Onsager's bound for As

In atomic units and in the continuum, 33 electrons around a fixed charge 33 have H = Σ (pᵢ²/2 − 33/rᵢ) + Σ 1/rᵢⱼ, with 528 pairs. Bound the lowest energy E.

Final and intermediate bounds are rounded outwards (lower ones down, upper ones up), with their coefficients rounded in the safe direction. Gaps and percentages come from the printed numbers.

1. Bare shells. The repulsion is positive and can be dropped. The levels −1089/(2n²), with 2n² places each, fill as 2, 8, 18, 5, so E ≥ −(1089/2)·(2 + 8/4 + 18/9 + 5/16) = −109989/32 ≥ −3438.

2. Screened shells. Let v = δ/(e^(δr) − 1). Lowering the centrifugal 1/r² to v² + δv makes −33v solvable (Eckart), with levels −(33/n − nδ/2)²/2 for all ℓ < n. Once n²δ ≥ 66 a level counts as 0, which is higher. Their filled sum is at least
S = −(33 − δ/2)² − 4(33/2 − δ)² − 9(11 − 3δ/2)² = −3267 + 462δ − 49δ²/2, if δ ≥ 33/8, which unbinds n = 4 and leaves 5 of the 33 at zero energy.
A cloud with potential Q(1/r − v) turns p²/2 − 33/r into Q/33 of the screened operator plus 1 − Q/33 of the bare one, and each is filled separately.

3. Onsager's inequality. The kernel (1 − e^(−μr))/r < 1/r is positive definite, and completing its square about a potential u(r)/r with u(0) = 0 gives Σ 1/rᵢⱼ ≥ Σ u(rᵢ)/rᵢ − ½∫(u′² + u″²/μ²)dr − 33μ/2. For u = Q(1 − rv) the integral term is Q²(δ + δ³/(5μ²))(15 − π²)/36, and (15 − π²)/36 < 1/7. The best μ/δ is near (4Q²/1155)^(1/3). Here and below, the rows show the best Q from a scan of integers, and a few others.
Q = 16, μ = 0.96δ: E ≥ (16/33)S − (17/33)·3438 − (256/7 + 256/(35·0.96²) + 33·0.96/2)δ ≥ −3356 + 163.6δ − 11.88δ², at least −2793 for δ = 6.9.
Q = 24, μ = 1.3δ: E ≥ (8/11)S − (3/11)·3438 − (576/7 + 576/(35·1.3²) + 33·1.3/2)δ ≥ −3314 + 222.5δ − 17.82δ², at least −2620 for δ = 6.2.
Q = 33, μ = 1.6δ: E ≥ S − (1089/7 + 1089/(35·1.6²) + 33·1.6/2)δ ≥ −3267 + 267.8δ − 24.5δ², at least −2536 for δ = 5.5.

4. A trial state. For this bound, take the filling 1s² 2p⁶ 2s² 3d¹⁰ 3s² 3p⁶ 4f⁵, which needn't be the atom's own. Average over determinants and drop exchange. By Newton's theorem each pair repels by at most ⟨1/r⟩ of its later member, so each subshell sees a point charge Z* and can be hydrogenic. Within a nodeless one there is a further factor 1 − C(4n, 2n)/16ⁿ, at most 5/8 for 1s, 0.73 for 2p, 0.78 for 3d and 0.81 for 4f. Some combination of hydrogenic 2p and 3p is orthogonal to the 2p already chosen, and serves as 3p with energy at most −Z*²/18; likewise for 2s and 3s.
1s²: Z* = 33 − 5/16 = 32.6875, energy −2·32.6875²/2 ≤ −1068
2p⁶: Z* = 33 − 2 − 2.5·0.73 = 29.175, energy −6·29.175²/8 ≤ −638
2s²: Z* = 33 − 8 − 0.5 = 24.5, energy −2·24.5²/8 ≤ −150
3d¹⁰: Z* = 33 − 10 − 4.5·0.78 = 19.49, energy −10·19.49²/18 ≤ −211
3s²: Z* = 33 − 20 − 0.5 = 12.5, energy −2·12.5²/18 ≤ −17
3p⁶: Z* = 33 − 22 − 2.5 = 8.5, energy −6·8.5²/18 ≤ −24
4f⁵: Z* = 33 − 28 − 2·0.81 = 3.38, energy −5·3.38²/32 ≤ −1.7
The sum is −2109.7, and rounding up, E ≤ −2109.

Result: −2536 ≤ E ≤ −2109. Relative to the trial state's total binding, 2109, the gaps are 63.0% (no repulsion) and 20.2% (Onsager). Screening with Q = 33 closes 67.9% of the first gap.

Uncertified slack: at Q = 33 and δ = 5.5 the true one-particle levels are 1s² −457.5, 2s² −60.5, 2p⁶ −58.1, 3s² −3.8, 3p⁶ −2.1, with 15 left near zero. They sum to about −1405, against S ≈ −1467, so step 2 loses 62. A numerical mean field with exchange gives −2234, which is 125 below the trial bound. That leaves 240 of the gap 427 to Onsager's step and that estimate's own error.

Second case. Onsager's bound for Sr⁵⁺. 33 electrons around a fixed charge 38 have H = Σ (pᵢ²/2 − 38/rᵢ) + Σ 1/rᵢⱼ, with 528 pairs.

1. Bare shells. The levels −722/n², with 2n² places each, fill as 2, 8, 18, 5, so E ≥ −722·(2 + 8/4 + 18/9 + 5/16) = −36461/8 ≥ −4558.

2. Screened shells. Their filled sum is at least
S = −(38 − δ/2)² − 4(19 − δ)² − 9(38/3 − 3δ/2)² = −4332 + 532δ − 49δ²/2, if δ ≥ 19/4, which unbinds n = 4 and leaves 5 of the 33 at zero energy.

3. Onsager's inequality. The kernel (1 − e^(−μr))/r < 1/r is positive definite, and completing its square about a potential u(r)/r with u(0) = 0 gives Σ 1/rᵢⱼ ≥ Σ u(rᵢ)/rᵢ − ½∫(u′² + u″²/μ²)dr − 33μ/2. The best μ/δ is near (4Q²/1155)^(1/3).
Q = 16, μ = 0.96δ: E ≥ (8/19)S − (11/19)·4558 − (256/7 + 256/(35·0.96²) + 33·0.96/2)δ ≥ −4463 + 163.6δ − 10.32δ², at least −3815 for δ = 7.9.
Q = 24, μ = 1.3δ: E ≥ (12/19)S − (7/19)·4558 − (576/7 + 576/(35·1.3²) + 33·1.3/2)δ ≥ −4416 + 222.5δ − 15.48δ², at least −3617 for δ = 7.2.
Q = 33, μ = 1.6δ: E ≥ (33/38)S − (5/38)·4558 − (1089/7 + 1089/(35·1.6²) + 33·1.6/2)δ ≥ −4362 + 267.8δ − 21.28δ², at least −3520 for δ = 6.3.
Q = 37, μ = 1.7δ: E ≥ (37/38)S − (1/38)·4558 − (1369/7 + 1369/(35·1.7²) + 33·1.7/2)δ ≥ −4338 + 280.8δ − 23.86δ², at least −3512 for δ = 5.9.

4. A trial state.
1s²: Z* = 38 − 5/16 = 37.6875, energy −2·37.6875²/2 ≤ −1420
2p⁶: Z* = 38 − 2 − 2.5·0.73 = 34.175, energy −6·34.175²/8 ≤ −875
2s²: Z* = 38 − 8 − 0.5 = 29.5, energy −2·29.5²/8 ≤ −217
3d¹⁰: Z* = 38 − 10 − 4.5·0.78 = 24.49, energy −10·24.49²/18 ≤ −333
3s²: Z* = 38 − 20 − 0.5 = 17.5, energy −2·17.5²/18 ≤ −34
3p⁶: Z* = 38 − 22 − 2.5 = 13.5, energy −6·13.5²/18 ≤ −60
4f⁵: Z* = 38 − 28 − 2·0.81 = 8.38, energy −5·8.38²/32 ≤ −10
The sum gives E ≤ −2949.

Result: −3512 ≤ E ≤ −2949. Relative to the trial state's total binding, 2949, the gaps are 54.6% (no repulsion) and 19.1% (Onsager). Screening with Q = 37 closes 65.0% of the first gap.

Uncertified slack: at Q = 37 and δ = 5.9 the true one-particle levels are 1s² −617.1, 2s² −88.3, 2p⁶ −85.6, 3s² −9.1, 3p⁶ −7.0, 3d¹⁰ −2.5, 4s² −0.25, 4p³ −0.12. They sum to about −2010, against (37/38)S − (1/38)·4558 ≈ −2112, so step 2 loses 102. A numerical mean field with exchange gives −3125, which is 176 below the trial bound. That leaves 285 of the gap 563 to Onsager's step and that estimate's own error.

Third case. Onsager's bound for Sb¹⁸⁺. 33 electrons around a fixed charge 51 have H = Σ (pᵢ²/2 − 51/rᵢ) + Σ 1/rᵢⱼ, with 528 pairs.

1. Bare shells. The levels −2601/(2n²), with 2n² places each, fill as 2, 8, 18, 5, so E ≥ −(2601/2)·(2 + 8/4 + 18/9 + 5/16) = −262701/32 ≥ −8210.

2. Screened shells. Their filled sum is at least
S = −(51 − δ/2)² − 4(51/2 − δ)² − 9(17 − 3δ/2)² = −7803 + 714δ − 49δ²/2, if δ ≥ 51/8, which unbinds n = 4 and leaves 5 of the 33 at zero energy.

3. One kernel for everything. The kernel w = 1/r − v has a positive Fourier transform (Mathieu's inequality), and w(0) = δ/2. So the w-energy of 33 unit charges and a central −Q, self-energies included, isn't negative: Σ 1/rᵢⱼ ≥ QΣ w(rᵢ) − (33 + Q²)δ/4.
Q = 16: E ≥ (16/51)S − (35/51)·8210 − (33/4 + 256/4)δ ≥ −8083 + 151.7δ − 7.687δ², at least −7335 for δ = 9.9.
Q = 22: E ≥ (22/51)S − (29/51)·8210 − (33/4 + 484/4)δ ≥ −8035 + 178.7δ − 10.57δ², at least −7280 for δ = 8.5.
Q = 33: E ≥ (11/17)S − (6/17)·8210 − (33/4 + 1089/4)δ ≥ −7947 + 181.5δ − 15.86δ², at least −7436 for δ = 6.4.

4. Onsager's inequality. The kernel (1 − e^(−μr))/r < 1/r is positive definite, and completing its square about a potential u(r)/r with u(0) = 0 gives Σ 1/rᵢⱼ ≥ Σ u(rᵢ)/rᵢ − ½∫(u′² + u″²/μ²)dr − 33μ/2. The best μ/δ is near (4Q²/1155)^(1/3).
Q = 16, μ = 0.96δ: E ≥ (16/51)S − (35/51)·8210 − (256/7 + 256/(35·0.96²) + 33·0.96/2)δ ≥ −8083 + 163.6δ − 7.687δ², at least −7214 for δ = 11.
Q = 24, μ = 1.3δ: E ≥ (8/17)S − (9/17)·8210 − (576/7 + 576/(35·1.3²) + 33·1.3/2)δ ≥ −8019 + 222.5δ − 11.53δ², at least −6946 for δ = 9.6.
Q = 33, μ = 1.6δ: E ≥ (11/17)S − (6/17)·8210 − (1089/7 + 1089/(35·1.6²) + 33·1.6/2)δ ≥ −7947 + 267.8δ − 15.86δ², at least −6817 for δ = 8.4.
Q = 37, μ = 1.7δ: E ≥ (37/51)S − (14/51)·8210 − (1369/7 + 1369/(35·1.7²) + 33·1.7/2)δ ≥ −7915 + 280.8δ − 17.78δ², at least −6807 for δ = 7.9.

5. A trial state.
1s²: Z* = 51 − 5/16 = 50.6875, energy −2·50.6875²/2 ≤ −2569
2p⁶: Z* = 51 − 2 − 2.5·0.73 = 47.175, energy −6·47.175²/8 ≤ −1669
2s²: Z* = 51 − 8 − 0.5 = 42.5, energy −2·42.5²/8 ≤ −451
3d¹⁰: Z* = 51 − 10 − 4.5·0.78 = 37.49, energy −10·37.49²/18 ≤ −780
3s²: Z* = 51 − 20 − 0.5 = 30.5, energy −2·30.5²/18 ≤ −103
3p⁶: Z* = 51 − 22 − 2.5 = 26.5, energy −6·26.5²/18 ≤ −234
4f⁵: Z* = 51 − 28 − 2·0.81 = 21.38, energy −5·21.38²/32 ≤ −71
The sum gives E ≤ −5877.

Result: −6807 ≤ E ≤ −5877. Relative to the trial state's total binding, 5877, the gaps are 39.7% (no repulsion), 23.9% (Onsager, one kernel) and 15.8% (Onsager). Screening with Q = 37 closes 60.1% of the first gap.

Uncertified slack: at Q = 37 and δ = 7.9 the true one-particle levels are 1s² −1160.0, 2s² −201.5, 2p⁶ −197.9, 3s² −47.7, 3p⁶ −44.8, 3d¹⁰ −38.5, 4s² −14.9, 4p³ −13.6. They sum to about −4730, against (37/51)S − (14/51)·8210 ≈ −4932, so step 2 loses 202. A numerical mean field with exchange gives −6184, which is 307 below the trial bound. That leaves 421 of the gap 930 to Onsager's step and that estimate's own error.